Proving Temple's hypothesis for ¹A₁′, ³A₂″ and ³E′ in H₅³⁺ (trigonal bipyramid, R = 1.25 bohr)

Two electrons move in the continuum around fixed nuclei: H(1) and H(2) are the poles of a trigonal bipyramid with every edge R, and H(3), H(4) and H(5) go round its equator, where R = 1.25. In atomic units Ĥ = h₁ + h₂ + 1/r₁₂, with h = −∇²/2 − 1/r_H(1) − 1/r_H(2) − 1/r_H(3) − 1/r_H(4) − 1/r_H(5). Energies omit the nuclear repulsion, 9·1/1.25 + 1/2.041 ≈ 7.690. The point group is D3h, with H(1) at (0, 0, 1.02) and H(3) at (0.72, 0, 0) and the others placed by symmetry. In each of the sectors ¹A₁′ (totally symmetric), ³A₂″ (transforming like z) and ³E′ (transforming like x), the levels are E₀ ≤ E₁ ≤ …, with each multiplet counted once. How much repulsion must a bound on E₁ keep for Temple's inequality to bound E₀?

Bounds are rounded outwards (lower ones and ρ down, upper ones up). Gaps and widths come from the printed numbers, and the gaps are rounded up.

For a normalized ψ of K symmetrized correlated Gaussians, λ = ⟨Ĥ⟩ is an upper bound and r = (Ĥ − λ)ψ is the residual. If λ < ρ ≤ E₁, then (Ĥ − E₀)(Ĥ − ρ) ≥ 0, which gives Temple's E₀ ≥ λ − ‖r‖²/(ρ − λ). Even with half its kinetic energy, h is certified to stay above −4.9. So with T the electrons' kinetic energy and any s > 0, Ĥ + c ≥ (T + s)/2 for c = 9.8 + s/2. Dividing the product by Ĥ + c discounts the residual's short wavelengths, and gives the weighted bound E₀ ≥ λ − μ(ρ + c)/(ρ − λ) for a certified μ ≥ 2⟨r|(T + s)⁻¹|r⟩. Both norms are rounded up far enough to cover the rounding of λ.

The states of h below −0.64 are counted by the eigenvalues above 1 of its Birman–Schwinger kernel. Expanding that in 1425 Sturmians, with a bound on the rest, shows that eigenvalue number 30 is at most 0.942, so there are only 29: 6×a₁′ + 4×a₂″ + 6×e′ + 3×e″ + a₂′. Gaussian orbitals |i⟩ approximate those, and 2×a₁′ + e″ + e′ more, marked °, allow for correlation. Bounds on their residuals prove h ≥ Σ eᵢ|i⟩⟨i| − 0.64(1 − P), where P projects on all 35. These are the main ones used below, with their radius about the centre of charge, their mean inverse distance from each kind of centre (which shows where they sit) and their e:

orbital | √⟨r²⟩ | ⟨1/r_H(1)⟩ | ⟨1/r_H(3)⟩ | e
1a₁′ | 0.985 | 0.94 | 1.13 | −4.038
1a₂″ | 1.42 | 1.05 | 0.75 | −2.669
1e′ | 1.44 | 0.68 | 0.92 | −2.438
2a₁′ | 2.20 | 0.61 | 0.60 | −1.738
3a₁′ | 2.2 | 0.66 | 0.56 | −1.525
2e′ | 2.4 | 0.46 | 0.53 | −1.316
2a₂″ | 3.2 | 0.46 | 0.40 | −1.212
3e′ | 3.2 | 0.38 | 0.44 | −1.166
4a₁′ | 4.2 | 0.32 | 0.33 | −0.924
3a₂″ | 3.6 | 0.35 | 0.33 | −0.805
4e′ | 3.7 | 0.33 | 0.32 | −0.794
5e′ | 4.7 | 0.27 | 0.30 | −0.751
4a₂″ | 5.5 | 0.27 | 0.24 | −0.700
7a₁′° | 2.8 | 0.67 | 0.74 | −0.428
4e″° | 2.9 | 0.65 | 0.65 | −0.250
7e′° | 2.8 | 0.57 | 0.85 | −0.223

Without repulsion a configuration has its bare energy, the sum of its e. A state with an electron outside P is only known to lie above −4.038 − 0.64 = −4.678, a ceiling on every bound from these orbitals. Bazley's projection restores part of the repulsion: by Cauchy–Schwarz, 1/r₁₂ is at least the operator that is (Q r₁₂ Q)⁻¹ on a set Q of configurations and 0 elsewhere, so that replacement lowers every level. A bound is set either by an eigenvalue of the matrix inside Q or by something left outside. Q starts from the lowest two configurations. Each later step adds the lowest one outside if that holds the bound down, and otherwise the one that gains most at that step. The first few give a certificate: with their bare energies D on a diagonal and a rounded matrix M ≥ Q r₁₂ Q, completing squares in D + M⁻¹ − x leaves as many negative ones as there are eigenvalues below x. That is done with the exact M⁻¹ and shown rounded, without terms under 0.0005, and rounding M and x can leave it a little below the table's row for the same configurations. The conclusions use each table's last row, and not these short certificates. Each table also shows how far below λ the two bounds on E₀ fall with that ρ, rounded up.

¹A₁′ has 8·9/2 (a₁′⊗a₁′) + 4·5/2 (a₂″⊗a₂″) + 7·8/2 (e′⊗e′) + 4·5/2 (e″⊗e″) + 1·2/2 (a₂′⊗a₂′) = 85 configurations. With K = 128 (76 s), λ = −7.1439304, ‖r‖² = 0.0247, s = 2, c = 10.8 and μ = 3.68×10⁻⁶.

added to Q | its bare energy | ρ set by | ρ | ρ − λ | Temple gap | weighted gap
nothing |  | 1a₁′ 2a₁′ | −5.776 | 1.3679304 | 0.0181 | 0.0000136
(1a₁′)² | −4.038 − 4.038 = −8.076 | 1a₁′ 2a₁′ | −5.776 | 1.3679304 | 0.0181 | 0.0000136
1a₁′ 2a₁′ | −4.038 − 1.738 = −5.776 | 1a₁′ 3a₁′ | −5.563 | 1.5809304 | 0.0157 | 0.0000122
1a₁′ 3a₁′ | −4.038 − 1.525 = −5.563 | (1a₂″)² | −5.338 | 1.8059304 | 0.0137 | 0.0000112
(1a₂″)² | −2.669 − 2.669 = −5.338 | Q's matrix | −5.298 | 1.8459304 | 0.0134 | 0.0000110
1a₁′ 4a₁′ | −4.038 − 0.924 = −4.962 | Q's matrix | −5.285 | 1.8589304 | 0.0133 | 0.0000110
1a₁′ 7a₁′° | −4.038 − 0.428 = −4.466 | Q's matrix | −5.266 | 1.8779304 | 0.0132 | 0.0000109
all 85 |  | Q's matrix | −5.246 | 1.8979304 | 0.0131 | 0.0000108

Dropping the repulsion already gives ρ > λ. For the first three, with x = −5.299:

rows of M | rows of M⁻¹, to four decimals | diagonal of D + M⁻¹ − x
1.277  −0.326  0.104 | 0.8158  0.1189  −0.0293 | −1.9612
−0.326  2.194  −0.174 | 0.1189  0.4760  0.0322 | −0.0010
0.104  −0.174  2.187 | −0.0293  0.0322  0.4612 | 0.1972

The quadratic form is about −1.961(v₁ − 0.061v₂ + 0.015v₃)² + 0.198(v₃ + 0.154v₂)² + 0.0015v₂². Outside Q nothing is below (1a₂″)² at −5.338, so E₁ ≥ −5.338.

³A₂″ has 8·4 (a₁′⊗a₂″) + 7·4 (e′⊗e″) = 60 configurations. With K = 128 (79 s), λ = −6.0971751, ‖r‖² = 0.0233, s = 2, c = 10.8 and μ = 3.41×10⁻⁶.

added to Q | its bare energy | ρ set by | ρ | ρ − λ | Temple gap | weighted gap
nothing |  | 1a₁′ 2a₂″ | −5.250 | 0.8471751 | 0.0276 | 0.0000224
1a₁′ 1a₂″ | −4.038 − 2.669 = −6.707 | 1a₁′ 2a₂″ | −5.250 | 0.8471751 | 0.0276 | 0.0000224
1a₁′ 2a₂″ | −4.038 − 1.212 = −5.250 | Q's matrix | −4.922 | 1.1751751 | 0.0199 | 0.0000171
1a₁′ 4a₂″ | −4.038 − 0.700 = −4.738 | Q's matrix | −4.915 | 1.1821751 | 0.0198 | 0.0000170
1a₂″ 4a₁′ | −2.669 − 0.924 = −3.593 | Q's matrix | −4.913 | 1.1841751 | 0.0197 | 0.0000170
1a₂″ 7a₁′° | −2.669 − 0.428 = −3.097 | Q's matrix | −4.911 | 1.1861751 | 0.0197 | 0.0000170
1e′ 4e″° | −2.438 − 0.250 = −2.688 | Q's matrix | −4.910 | 1.1871751 | 0.0197 | 0.0000170
all 60 |  | Q's matrix | −4.906 | 1.1911751 | 0.0196 | 0.0000169

Dropping the repulsion already gives ρ > λ. For the first three, with x = −4.916:

rows of M | rows of M⁻¹, to four decimals | diagonal of D + M⁻¹ − x
1.821  −0.298  −0.118 | 0.5602  0.0590  0.0213 | −1.2308
−0.298  3.112  −0.789 | 0.0590  0.3402  0.0520 | 0.0062
−0.118  −0.789  5.296 | 0.0213  0.0520  0.1970 | 0.3750

The quadratic form is about −1.231(v₁ − 0.048v₂ − 0.017v₃)² + 0.375(v₃ + 0.141v₂)² + 0.0015v₂². Outside Q nothing is below 1a₁′ 3a₂″ at −4.843, so E₁ ≥ −4.916, against the table's −4.915.

³E′ has 8·7 (a₁′⊗e′) + 4·4 (a₂″⊗e″) + 7·6/2 (e′⊗e′) + 7·1 (e′⊗a₂′) + 4·3/2 (e″⊗e″) = 106 configurations. With K = 128 (80 s), λ = −5.8586601, ‖r‖² = 0.0272, s = 2, c = 10.8 and μ = 1.10×10⁻⁵.

added to Q | its bare energy | ρ set by | ρ | ρ − λ | Temple gap | weighted gap
nothing |  | 1a₁′ 2e′ | −5.354 | 0.5046601 | 0.0539 | 0.0001188
1a₁′ 1e′ | −4.038 − 2.438 = −6.476 | 1a₁′ 2e′ | −5.354 | 0.5046601 | 0.0539 | 0.0001188
1a₁′ 2e′ | −4.038 − 1.316 = −5.354 | 1a₁′ 3e′ | −5.204 | 0.6546601 | 0.0416 | 0.0000941
1a₁′ 3e′ | −4.038 − 1.166 = −5.204 | Q's matrix | −4.945 | 0.9136601 | 0.0298 | 0.0000705
1a₁′ 5e′ | −4.038 − 0.751 = −4.789 | Q's matrix | −4.938 | 0.9206601 | 0.0296 | 0.0000701
1a₁′ 7e′° | −4.038 − 0.223 = −4.261 | Q's matrix | −4.931 | 0.9276601 | 0.0294 | 0.0000696
1e′ 3e′ | −2.438 − 1.166 = −3.604 | Q's matrix | −4.930 | 0.9286601 | 0.0293 | 0.0000696
all 106 |  | Q's matrix | −4.922 | 0.9366601 | 0.0291 | 0.0000691

Dropping the repulsion already gives ρ > λ. For the first three, with x = −4.946:

rows of M | rows of M⁻¹, to four decimals | diagonal of D + M⁻¹ − x
1.799  −0.078  −0.324 | 0.5670  0.0159  0.0580 | −0.9630
−0.078  2.442  0.091 | 0.0159  0.4104  −0.0102 | 0.0024
−0.324  0.091  3.143 | 0.0580  −0.0102  0.3244 | 0.0664

The quadratic form is about −0.963(v₁ − 0.017v₂ − 0.060v₃)² + 0.0699(v₃ − 0.133v₂)² + 0.0014v₂². Outside Q nothing is below 1a₁′ 4e′ at −4.832, so E₁ ≥ −4.946, against the table's −4.945.

Below, E₀ is enclosed by λ and the smallest gap. Separate Ritz calculations bound E₁ from above. The width of E₀'s enclosure is given relative to the ionization energy (the ion's ground energy, from a separate trial function, less this level's upper bound: −4.037 + 7.143 = 3.106 for ¹A₁′, −4.037 + 6.097 = 2.060 for ³A₂″, −4.037 + 5.858 = 1.821 for ³E′).

sector | leading configurations of E₀ → E₁ (uncertified) | E₀ | width | E₁ | E₁ − E₀
¹A₁′ | (1a₁′)² (97%) → 1a₁′ 2a₁′ (88%) | [−7.1439412, −7.1439304] | 0.00035% | [−5.246, −5.211] | [1.897, 1.933]
³A₂″ | 1a₁′ 1a₂″ (99%) → 1a₁′ 2a₂″ (94%) | [−6.0971920, −6.0971751] | 0.00082% | [−4.906, −4.883] | [1.191, 1.215]
³E′ | 1a₁′ 1e′ (98%) → 1a₁′ 2e′ (92%) | [−5.8587292, −5.8586601] | 0.0038% | [−4.922, −4.905] | [0.936, 0.954]

The second Ritz value of ψ's Gaussians, −5.186 in ¹A₁′, −4.869 in ³A₂″ and −4.837 in ³E′, is above E₁ and would be a false ρ. The lowest triplet is ³A₂″, as the same methods give ³E′ ≥ −5.8587292, ³A₁′ ≥ −5.308, ³E″ ≥ −4.946 and at least −4.678 in every other sector.